Magnetization steps of spins 1/2 and 3/2 on a pentagonal cupola

Sites 1…10 have spin s = 1/2; sites 11…15 have spin s = 3/2. H = Σ J Sᵢ·Sⱼ over 25 bonds:
J = 4 on 1–11, 2–11, 3–12, 4–12, 5–13, 6–13, 7–14, 8–14, 9–15, 10–15
J = 1 on 1–2, 1–10, 2–3, 3–4, 4–5, 5–6, 6–7, 7–8, 8–9, 9–10, 11–12, 11–15, 12–13, 13–14, 14–15
Bound the lowest energy E(S) of each total spin. With M the total Sᶻ, which M are provably the ground state's in H − hM?

Bounds on E(S) are rounded outwards (lower ones down, upper ones up), and the largest ε is rounded up. Gaps, steps and percentages come from the printed numbers.

The polarized state has E(25/2) = 10×0.25 + 10×3 + 5×2.25 = 43.75. A magnon Σ uᵢS⁻ᵢ lowers this by ε if εuᵢ = Σⱼ J sⱼ(uᵢ − uⱼ). Here Σⱼ J sⱼ is 7 on every site, which leads to ε(ε − 8)(ε − 10)(ε⁶ − (87/2)ε⁵ + (1473/2)ε⁴ − (48895/8)ε³ + (204545/8)ε² − (1569175/32)ε + 2044745/64)² = 0. The largest ε is just under 13.2299 (2-fold). With each spin split into 2s spins 1/2, magnons are bosons whose hard cores and SᶻSᶻ repulsion (J > 0) only raise the energy, so E(25/2 − k) ≥ 43.75 − 13.2299k, and ε is the saturation field.

For S = 7/2, split H − 5.875M into solvable pieces and their symmetry images, whose minima add up to a lower bound. S(A) sums the spins on the sites A, and a ⊗ b → c gives the sizes of two spins and of their sum. M′ is a piece's own M:
  0.5 S₁·S₁₀ − 0.5M′ is least at 1/2 ⊗ 1/2 → 0: 0.5×(−0.75) − 0.5×0 = −0.375; likewise S₂·S₃, S₄·S₅, S₆·S₇ and S₈·S₉
  2.25 S₁₁·S(1,2) − 3.375M′ is least at 3/2 ⊗ 1 → 1/2: 2.25×(−2.5) − 3.375×(1/2) = −7.3125; likewise S₁₂·S(3,4), S₁₃·S(5,6), S₁₄·S(7,8) and S₁₅·S(9,10)
  0.25 S₁₁·S(1,2,12,15) is least at 3/2 ⊗ 4 → 5/2: 0.25×(−7.5) = −1.875 [5 images]
  0.5 S(1,2,11)² − 1.5M′ is least at spin 1/2: 0.5×0.75 − 1.5×(1/2) = −0.375; likewise S(3,4,12)², S(5,6,13)², S(7,8,14)² and S(9,10,15)²
  0.5 S(1,15)·S(10,11) − 0.5M′ is least at 2 ⊗ 2 → 0: 0.5×(−6) − 0.5×0 = −3 [5 images]
Bonds in several pieces get their full J: 2×0.5 = 1 on 1–10; 2.25 + 1 + 0.5 + 0.25 = 4 on 1–11; 0.5 + 2×0.25 = 1 on 11–12 (and bonds equivalent by symmetry). The pieces' fields total 3.375 + 1.5 + 2×0.5 = 5.875 on every site. Subtract the squares' s(s+1) terms, 13.125. The sum is −5×0.375 − 5×7.3125 − 5×1.875 − 5×0.375 − 5×3 − 13.125 = −77.8125, so at M = S, E(S) ≥ −77.8125 + 5.875S.

A moment bound minimizes ⟨H⟩ requiring only ⟨O†O⟩ ≥ 0 for spin polynomials O of a given degree (at degree 3, scalars and vectors on connected sites), and that S² acts as S(S+1) in the moments used. From degree 2 it also uses two facts about a sector's lowest state: ⟨[H, Sᵢ·Sⱼ×Sₖ]⟩ = 0, and ⟨[O, [H, O]]⟩ ≥ 0 for O = Σ c Sᵢ·Sⱼ. At S = 7/2 the sizes are 14 (<0.1 s), 506 (1 s) and 1846 (6 s) moments. Certified bounds on E(S), with the pieces retuned for each S:
S | multiplets | magnons ≥ | pieces ≥ | degree 1 ≥ | degree 2 ≥ | degree 3 ≥ | trial ≤
23/2 | 14 | 30.520 | 28.250 | −7.786 | 29.796 | 30.514 | 30.521
21/2 | 95 | 17.290 | 12.750 | −19.773 | 16.534 | 17.447 | 17.827
19/2 | 420 | 4.060 | −1.750 | −30.687 | 4.252 | 5.254 | 5.894
17/2 | 1370 | −9.170 | −15.250 | −40.529 | −7.023 | −6.039 | −5.256
15/2 | 3528 | −22.400 | −28.750 | −49.301 | −17.271 | −16.344 | −15.954
13/2 | 7462 | −35.630 | −37.250 | −57.007 | −26.455 | −25.441 | −24.402
11/2 | 13,260 | −48.860 | −44.750 | −63.652 | −34.541 | −33.451 | −32.246
9/2 | 20,015 | −62.090 | −51.084 | −69.244 | −41.486 | −40.426 | −39.157
7/2 | 25,670 | −75.320 | −57.250 | −73.794 | −47.241 | −46.364 | −45.156
5/2 | 27,569 | −88.549 | −62.500 | −77.314 | −51.743 | −51.148 | −50.593
3/2 | 23,656 | −101.779 | −62.500 | −79.816 | −54.898 | −54.521 | −53.641
1/2 | 13,740 | −115.009 | −62.500 | −81.313 | −56.627 | −56.353 | −56.064

Relative to the spectrum's width, about 43.75 + 56.064 = 99.814, the worst gaps to the trial energies are 59% for magnons (at S = 1/2), 13% for pieces (at S = 13/2), 38% for degree 1 (at S = 23/2), 2.3% for degree 2 (at S = 9/2) and 1.3% for degree 3 (at S = 9/2).

M = S is lowest wherever its trial energy − hS is below the lower bound − hS′ of every other spin S′. That proves these steps below saturation:
  M = 1/2 between h = 0 and −54.521 + 56.064 = 1.543
  M = 5/2 between h = −50.593 + 54.521 = 3.928 and −46.364 + 50.593 = 4.229
  M = 15/2 between h = −15.954 + 25.441 = 9.487 and −6.039 + 15.954 = 9.915
  M = 21/2 between h = 17.827 − 5.254 = 12.573 and 30.52 − 17.827 = 12.693
  M = 23/2 between h = 30.521 − 17.447 = 13.074 and 43.75 − 30.521 = 13.229
The widest of these, at 1/25 of the full M, spans 12% of the saturation field. The table leaves M = 3/2, 7/2, 9/2, 11/2, 13/2, 17/2 and 19/2 undecided.